An electron in a spherical shell with a metal core: local-energy bounds

In effective atomic units, H = −½∇² − 1/(r² − 4) acts in the 3D continuum region 2 < r < 4, with ψ = 0 on both walls. The potential is the attraction to the electron's image in a grounded metal core. Bound E, the lowest level with ℓ = 1, from both sides. Levels are counted within that sector.

Bounds are rounded outwards (lower ones down, upper ones up). Gaps come from the printed numbers.

Put r = 2 + 2x and write the radial function as f(x)/r. On 0 < x < 1,
  Hf = [−(2x + 5x² + 4x³ + x⁴)f″ − 2f]/(16x + 40x² + 32x³ + 8x⁴).
The boundary conditions are f(0) = 0 and f(1) = 0. If f > 0 inside, E lies between the extremes of the local energy e = Hf/f (Barta). For e to stay finite, f needs f″(0) = −f′(0) and f″(1) = 0.

Degree 4 allows:
  f = x(1 − x)(6 + 3x − 4x²) = 6x − 3x² − 7x³ + 4x⁴,
  f′ = 6 − 6x − 21x² + 16x³,
  f″ = −6 − 42x + 48x²,
  (16x + 40x² + 32x³ + 8x⁴)·Hf = 120x² + 152x³ − 74x⁴ − 150x⁵ − 48x⁶,
  e = (60 + 136x + 99x² + 24x³)/(48 + 144x + 124x² − 8x³ − 52x⁴ − 16x⁵).
Expand both polynomials in x^j(1 − x)^(5 − j):
j | numerator | denominator | ratio
0 | 60 | 48 | 1.250
1 | 436 | 384 | 1.135
2 | 1243 | 1180 | 1.053
3 | 1737 | 1708 | 1.017
4 | 1189 | 1120 | 1.062
5 | 319 | 240 | 1.329
The denominators are positive, so f has no other zero and e is a weighted mean of the ratios. Rows 3 and 5, rounded outwards, prove 1.016 ≤ E ≤ 1.330.

Degree 8 does better:
  f = x(1 − x)(262 + 131x − 119x² − 122x³ + 56x⁴ + 15x⁵ − 7x⁶) = 262x − 131x² − 250x³ − 3x⁴ + 178x⁵ − 41x⁶ − 22x⁷ + 7x⁸,
  f′ = 262 − 262x − 750x² − 12x³ + 890x⁴ − 246x⁵ − 154x⁶ + 56x⁷,
  f″ = −262 − 1500x − 36x² + 3560x³ − 1230x⁴ − 924x⁵ + 392x⁶,
  (16x + 40x² + 32x³ + 8x⁴)·Hf = 4572x² + 9120x³ − 672x⁴ − 14052x⁵ − 6124x⁶ + 5240x⁷ + 2952x⁸ − 644x⁹ − 392x¹⁰,
  e = (1143 + 3423x + 3255x² − 258x³ − 1789x⁴ − 479x⁵ + 259x⁶ + 98x⁷)/(1048 + 3144x + 2930x² − 106x³ − 1686x⁴ − 594x⁵ + 326x⁶ + 162x⁷ − 26x⁸ − 14x⁹).
Expand both polynomials in x^j(1 − x)^(9 − j):
j | numerator | denominator | ratio
0 | 1143 | 1048 | 1.09065
1 | 13710 | 12576 | 1.09017
2 | 71787 | 65810 | 1.09082
3 | 214383 | 196468 | 1.09119
4 | 400724 | 367320 | 1.09094
5 | 484259 | 444064 | 1.09052
6 | 376918 | 345616 | 1.09057
7 | 181588 | 166416 | 1.09117
8 | 49020 | 44928 | 1.09108
9 | 5652 | 5184 | 1.09028
Rows 1 and 3 prove 1.09017 ≤ E ≤ 1.09119. Subdivision sharpens that to 1.09027 ≤ E ≤ 1.09088, with e least at x = 1.

The next level in the sector is Δ ≈ 3.62 higher. Polynomials fitted to flatten e about a numerical solution's energy, checked exactly, give:
degree | lower | upper | gap/Δ | seconds
6 | 1.085 | 1.097 | 0.0033 | 0.008
8 | 1.09069 | 1.09093 | 6.6e-5 | 0.01
10 | 1.090801 | 1.090813 | 3.3e-6 | 0.01
12 | 1.09080696 | 1.09080743 | 1.3e-7 | 0.02

At E ≈ 1.0908 the eigenfunction's series begins x − 0.5x² − 0.954x³ − 0.0152x⁴ + 0.710x⁵, and f/262 begins x − 0.5x² − 0.954x³ − 0.0115x⁴ + 0.679x⁵. The printed f of degree 8 has ⟨r⟩ ≈ 2.977, against 2.977 for the eigenfunction (both uncertified). Its bounds are 1.7e-4 Δ apart, while its mean energy agrees with E to 1e-8 Δ.

The sector's lowest level of H + gr² is concave in g, with slope ⟨r²⟩. Local-energy bounds put it above 1.18061 at g = 0.01, above 1.00074 at g = −0.01 and below 1.09081 at g = 0. The two chords give 8.980 ≤ ⟨r²⟩ ≤ 9.007.